Bounding an observable with 2-RDM conditions: 4 electrons in 5 orbitals of the cation C=C=C[CH2+] with its C1–C2 bond stretched to 1.50 Å

The cation C₄H₅⁺ (SMILES C=C=C[CH2+], with its heavy atoms numbered from the left), with its C1–C2 bond stretched from 1.26 to 1.50 Å. Its heavy atoms lie in the xy plane. Bond lengths in Å: C2–C3 1.37. We keep 4 electrons in 5 localized RHF/6-31G orbitals, and freeze the other 24. Filled in the mean field: 1 = σ(C1–C2), 2 = π(C1–C2). Empty: 3 = π*(C1–C2), 4 = πz*(C2–C3), 5 = σ*(C1–C2).

H = Σ h_pq E_pq + ½ Σ (pq|rs)(E_pq E_rs − δ_qr E_ps), where E_pq = a_p†a_q + b_p†b_q, and a and b annihilate up and down electrons. Our bounds are for this finite model, defined by these rounded integrals, with h_pq = h_qp, (pq|rs) = (qp|rs) = (rs|pq) and all others zero. All energies are in millihartree.
h11 = −2677, h22 = −1964, h33 = −1752, h44 = −1722, h55 = −1698, h12 = −1, h15 = 64, h23 = 66, h25 = −2, h35 = 1
(11|11) = 691, (11|22) = 490, (11|33) = 490, (11|44) = 472, (11|55) = 650, (22|22) = 443, (22|33) = 449, (22|44) = 407, (22|55) = 484, (33|33) = 488, (33|44) = 395, (33|55) = 514, (44|44) = 542, (44|55) = 455, (55|55) = 665
(12|12) = 60, (13|13) = 26, (14|14) = 42, (15|15) = 153, (23|23) = 145, (24|24) = 15, (25|25) = 28, (34|34) = 13, (35|35) = 41, (45|45) = 33
(11|12) = 1, (11|15) = −24, (11|23) = −22, (11|25) = 1, (11|35) = 1, (22|13) = 1, (22|15) = −24, (22|23) = −30, (22|25) = 1, (33|12) = 1, (33|15) = 11, (33|23) = 16, (33|35) = 1, (44|15) = −109, (44|23) = −113, (44|35) = 1, (55|12) = 2, (55|13) = −1, (55|15) = 11, (55|23) = 8, (55|25) = 1
(12|13) = −8, (12|15) = 1, (12|23) = 2, (12|25) = −8, (12|35) = 45, (13|25) = 27, (14|24) = −1, (14|45) = −35, (15|23) = 115, (15|25) = 1, (15|35) = −1, (23|25) = 1, (24|34) = −12, (25|35) = −1

We want two-sided bounds on A = n2, the number of electrons in π(C1–C2), in the lowest singlet. Which conditions matter for it? The variational 2-RDM (two-electron reduced density matrix) lower bound, or bootstrap, is a semidefinite program. Its unknowns are the one- and two-body moments (expectation values), and it minimizes ⟨H⟩ under conditions that the true state meets. The moments that it finds, the minimizer, need not be those of any state. They can be taken real, and averaged over spin rotations and the changes of orbitals' signs that leave H unchanged. We start with the sum rules ⟨N⟩ = 4, ⟨E_pq N⟩ = 4⟨E_pq⟩ and ⟨S²⟩ = 0, and with ⟨O†O⟩ ≥ 0 for every O that removes two electrons (the P condition), adds two (Q) or moves one (G). To bound A, we minimize ⟨A⟩ or ⟨−A⟩ instead, with the ceiling ⟨H⟩ ≤ −6375.74, which is just above the energy of CI in the configurations 22000, 20200, 11101, 02002, 21100, 02020, 00202 and 20002. We build several such CI states with the help of the exact eigenvector, and pick one with a small error. At each step we try further conditions, going on to larger ones, up to a limit, if none gains much. We shortlist them by their results, and from that list keep the cheapest that narrows the range at least two thirds as much as the best. Tables also give the gain in the energy bound.

For orbital 1, say, α1 = a1†a1, β1 = b1†b1, α1′ = 1 − α1, n1 = E11, m1 = 2 − n1, S1 is its spin, and z1, s1 and d1 project on zero, single and double occupation. A configuration lists the number of electrons in each orbital. We compare with a trial state, here the lowest singlet eigenvector, at −6376.475. Its main configurations, with their weights rounded down, are 22000 93.1%, 20200 4.7%, 11101 1.2%, 02002 0.44%, 21100 0.13%, 02020 0.06%. Numbers are computed in floating point unless they are called proved. Proved bounds are rounded outwards. Unproved energies and gains can be off by 1 in their last digit, as we round them so that they add up. Working uses the printed numbers, an expectation value given without working uses the unrounded moments, and a 0 may be a small number rounded.

The trial state has ⟨A⟩ = 1.8879. Adding λA to H, made Hermitian, would change its energy by λ⟨A⟩ − ½χλ² to second order, with χ = 0.641 per hartree. So actual states with a small extra energy g can shift ⟨A⟩ by about √(2χg). P, Q and G bound the energy by −6379.173, which is g = 3.433 below the ceiling, and that suggests a range of ±0.0663. Diagonalizing H + λA for all λ shows that actual singlet states within that g shift it by −0.0767 and +0.0558 at most.

Step 1. The range is 1.8004 to 1.9376, a width of 0.1372. We always look at the end that is further from the trial state's value. Here that is the lower end, the minimizer of ⟨A⟩. We show a few of the moments, rounded, in units of 10⁻⁴. We mostly pick ones that differ a lot from the trial state's, or that A or a test below depends on.
moment | meaning | trial state | minimizer
d5 | σ*(C1–C2) doubly occupied | 54 | 68
m2 | holes in π(C1–C2) | 1121 | 1996
n2 | electrons in π(C1–C2) | 18879 | 18004
n3 | electrons in π*(C1–C2) | 1113 | 1963
m1n5 | holes in σ(C1–C2) times electrons in σ*(C1–C2) | 327 | 410
S2·S5 | spin correlation of π(C1–C2) and σ*(C1–C2) | 31 | 41
E32² | a pair from π(C1–C2) to π*(C1–C2) | −4257 | −5683
Against the trial state, the minimizer changes the terms of H that move no electrons by +25.90. Among the others, it saves most on moving a pair from π(C1–C2) to π*(C1–C2) (−20.68).

To find the numbered tests, we scan thousands of simple inequalities at the minimizer, and pick a few that it breaks, favouring short ones with a large estimated gain.

(1) The spin of π(C1–C2) can couple to σ*(C1–C2) only while that holds one electron, and S2·S5 is −¾ in a singlet and ¼ in a triplet. So S2·S5 ≤ ¼ s5.
⟨¼ s5 − S2·S5⟩ = ¼(112) − 41 = −13, which is impossible. The trial state gives 0.3.

(2) X = m1 − n5, or 2 less the electrons in σ(C1–C2) and σ*(C1–C2), takes integer values, so X² ≥ X.
⟨X⟩ = ⟨m1 − n5⟩ = 281 − 249 = 32
⟨X²⟩ = ⟨m1 + n5 + 2 z1 + 2 d5 − 2 m1n5⟩ = 281 + 249 + 2(84) + 2(68) − 2(410) = 14
⟨½X(X − 1)⟩ = ½(14) − ½(32) = −9, which is impossible. The trial state gives 18.3.

(3) The spin of σ*(C1–C2) can't pair fully with σ(C1–C2) and π*(C1–C2) at once. They have spin j ≤ 1, and its product with a spin ½ is at least −(j + 1)/2. So S5·(S1 + S3) ≥ −s5.
⟨s5 + S1·S5 + S3·S5⟩ = 112 + (−54) + (−81) = −23, which is impossible. The trial state gives 0.3.

Erdahl's T1 condition is ⟨O†O + OO†⟩ ≥ 0 for any sum O of products of three annihilators. The three-body terms cancel. T2 is like T1, but for products of a creator followed by two annihilators. Braces limit O to some orbitals. Three sets in braces give the orbitals for each of O's three factors. Doublet or quartet limits O to that spin. We can ask that a few orbitals have a positive reduced density matrix, with only the electron numbers and spins that the other orbitals can complete. Its higher moments are new unknowns, shared with any other condition on those orbitals. The Brillouin conditions are ⟨[H, E_pq]⟩ = 0, which holds in any eigenstate. The stability condition is ⟨[O†, [H, O]]⟩ ≥ 0 for every combination O of the E_pq, which keeps N and S and so can't lower the energy.
A condition's cost is its number of Lagrange multipliers: one for an equation or inequality, and r(r + 1)/2 for each spin block with r rows, which makes 1000 for P, Q and G.
To search for good orbitals for a type of condition, we estimate the gains of many choices for the end that we look at, solve with up to three of the most promising, and list the best for that end. Other candidates may just take the orbitals of a numbered test. In all we solve with 12 conditions, and list 10. From a long list like this one we also drop some at random, but never the best of all for that end.
condition | cost | energy gain | least ⟨A⟩ | greatest ⟨A⟩ | width
(1) alone | 1 | 0.084 | 1.8023 | 1.9375 | 0.1352
(3) alone | 1 | 0.132 | 1.8041 | 1.9375 | 0.1334
Brillouin conditions | 10 | 0.000 | 1.8006 | 1.9375 | 0.1369
density matrix of {1,5} | 15 | 0.041 | 1.8011 | 1.9374 | 0.1363
density matrix of {2,5} | 15 | 0.109 | 1.8023 | 1.9374 | 0.1351
quartet T2 on {1,3,5}†{1,5}{2,5} | 45 | 0.535 | 1.8107 | 1.9353 | 0.1246
density matrix of {1,3,5} | 91 | 0.745 | 1.8144 | 1.9340 | 0.1196
density matrices of {1,3,5} and {1,4,5} | 182 | 0.914 | 1.8188 | 1.9332 | 0.1144
T1 on {1,2,3,5} | 220 | 0.728 | 1.8140 | 1.9344 | 0.1204
stability condition | 325 | 0.000 | 1.8004 | 1.9376 | 0.1372
The Brillouin conditions close 0% of the energy gap, and under 1% of the range. We keep the density matrix of {1,3,5}.

Step 2. We look at the lower end, the minimizer of ⟨A⟩.
moment | meaning | trial state | minimizer
m2 | holes in π(C1–C2) | 1121 | 1856
n2 | electrons in π(C1–C2) | 18879 | 18144
n3 | electrons in π*(C1–C2) | 1113 | 1829
m1n5 | holes in σ(C1–C2) times electrons in σ*(C1–C2) | 327 | 395
E32² | a pair from π(C1–C2) to π*(C1–C2) | −4257 | −5518

(4) This tests the amplitude for moving a pair from πz*(C2–C3) to σ*(C1–C2) with the T1 operators u = a1a5b5, v = a1a4b4 and w = a2b3a5, writing (u,v) for ⟨u†v + vu†⟩.
(u,u) = ⟨α1α5β5 + α1′α5′β5′⟩ = ⟨α1′ − α1′α5 − α1′β5 + α5β5⟩ = 134 − 117 − 81 + 69 = 5
(v,v) = ⟨α1α4β4 + α1′α4′β4′⟩ = ⟨α1′ − α1′α4 − α1′β4 + α4β4⟩ = 134 − 17 − 19 + 20 = 118
(w,w) = ⟨α2β3α5 + α2′β3′α5′⟩ = ⟨α2′ − α2′β3 − α2′α5 + β3α5⟩ = 928 − 869 − 36 + 61 = 84
(u,v) = ⟨a5†b5†b4a4⟩ = 35
(u,w) = ⟨−a1†b5†b3a2⟩ = 26
(v,w) = 0
For O = 4u − v − w, (O,O) = 16(5) + 118 + 84 − 8(35) − 8(26) + 2(0) = −206, which is impossible. The trial state gives 74.

(5) This tests the amplitude for moving two electrons from π(C1–C2) and π*(C1–C2) to σ(C1–C2) and σ*(C1–C2) with the T2 operators u = b3†a1a5 and v = b1†a1a2.
(u,u) = ⟨α1β3′α5 + α1′β3α5′⟩ = ⟨α5 + α1′β3 − α1′α5 − β3α5⟩ = 128 + 53 − 117 − 61 = 3
(v,v) = ⟨α1β1′α2 + α1′β1α2′⟩ = ⟨β1′ − α1′β1′ + α1′α2′ − β1′α2′⟩ = 134 − 82 + 36 − 71 = 17
(u,v) = ⟨−a5†b1†b3a2⟩ = 19
For O = 3u − 2v, (O,O) = 9(3) + 4(17) − 12(19) = −133, which is impossible. The trial state gives 13.5.

T2′ extends T2 by letting each of its two squares add its own single annihilators, on any of the same orbitals, to O.
We solve with 11 conditions, and list 8.
condition | cost | energy gain | least ⟨A⟩ | greatest ⟨A⟩ | width
(4) alone | 1 | 0.247 | 1.8188 | 1.9326 | 0.1138
Brillouin conditions | 10 | 0.013 | 1.8149 | 1.9340 | 0.1191
T2 on {1,5}†{2,3}{2,3} | 39 | 0.153 | 1.8184 | 1.9335 | 0.1151
T2 on {1,3}†{1}{2,5} | 46 | 0.205 | 1.8173 | 1.9328 | 0.1155
(5) for every choice of orbitals | 120 | 0.192 | 1.8170 | 1.9325 | 0.1155
T1 on {1,2,3,5} | 220 | 0.589 | 1.8249 | 1.9304 | 0.1055
T2′ on {2,3,5}†{2}{1,2,3} | 297 | 0.364 | 1.8217 | 1.9325 | 0.1108
quartet T2 on {1,2,3,5} | 300 | 1.161 | 1.8378 | 1.9262 | 0.0884
We keep quartet T2 on {1,2,3,5}.

Step 3. We look at the lower end, the minimizer of ⟨A⟩. The unit is now 10⁻⁵.
moment | meaning | trial state | minimizer
m2 | holes in π(C1–C2) | 11211 | 16216
n2 | electrons in π(C1–C2) | 188789 | 183784
n3 | electrons in π*(C1–C2) | 11131 | 16063
m2n3 | holes in π(C1–C2) times electrons in π*(C1–C2) | 20805 | 30474
E32² | a pair from π(C1–C2) to π*(C1–C2) | −42572 | −51265

(6) This tests the amplitude for moving a pair from πz*(C2–C3) to σ*(C1–C2) with the T1 operators u = a1a5b5, v = a2a3b5 and w = a1a4b4.
(u,u) = ⟨α1α5β5 + α1′α5′β5′⟩ = ⟨α1′ − α1′α5 − α1′β5 + α5β5⟩ = 1304 − 1091 − 694 + 559 = 78
(v,v) = ⟨α2α3β5 + α2′α3′β5′⟩ = ⟨α2′ − α2′α3 − α2′β5 + α3β5⟩ = 8108 − 7869 − 548 + 628 = 319
(w,w) = ⟨α1α4β4 + α1′α4′β4′⟩ = ⟨α1′ − α1′α4 − α1′β4 + α4β4⟩ = 1304 − 106 − 106 + 144 = 1236
(u,v) = ⟨a1†a5†a3a2⟩ = −105
(u,w) = ⟨a5†b5†b4a4⟩ = 257
(v,w) = 0
For O = 10u + 3v − 2w, (O,O) = 100(78) + 9(319) + 4(1236) + 60(−105) − 40(257) − 12(0) = −965, which is impossible. The trial state gives 4285.

We solve with 16 conditions, and list 10.
condition | cost | energy gain | least ⟨A⟩ | greatest ⟨A⟩ | width
(6) alone | 1 | 0.002 | 1.8380 | 1.9262 | 0.0882
(6) with any coefficients | 6 | 0.004 | 1.8381 | 1.9262 | 0.0881
Brillouin conditions | 10 | 0.000 | 1.8379 | 1.9261 | 0.0882
density matrix of {1,4,5} | 91 | 0.146 | 1.8410 | 1.9251 | 0.0841
T1 on {1,2,3,4} | 220 | 0.041 | 1.8391 | 1.9261 | 0.0870
density matrices of {1,4,5}, {2,4,5} and {3,4,5} | 273 | 0.148 | 1.8411 | 1.9251 | 0.0840
stability condition | 325 | 0.000 | 1.8378 | 1.9262 | 0.0884
density matrix of {1,2,3,5} | 475 | 0.750 | 1.8538 | 1.9170 | 0.0632
all of T1 | 875 | 0.170 | 1.8418 | 1.9249 | 0.0831
T2′ on {1,4,5}†{2,3}{1,4,5} | 1252 | 0.114 | 1.8406 | 1.9254 | 0.0848
We keep the density matrix of {1,2,3,5}.

For comparison, we add whole conditions to P, Q and G in place of ours.
condition | cost | energy gap | width | width with the Brillouin conditions too
all of T1 | 875 | 0.884 | 0.0921 | 0.0920
all of T2′ | 10455 | 0.055 | 0.0637 | 0.0636

For the conditions that we kept, the Lagrange multipliers write A and −A as constants plus terms with nonnegative expectation values (sum-of-squares certificates, too long to print). Rounding them and the trial state, checking in exact arithmetic and rounding the result outwards proves 1.8538 ≤ ⟨A⟩ ≤ 1.9170.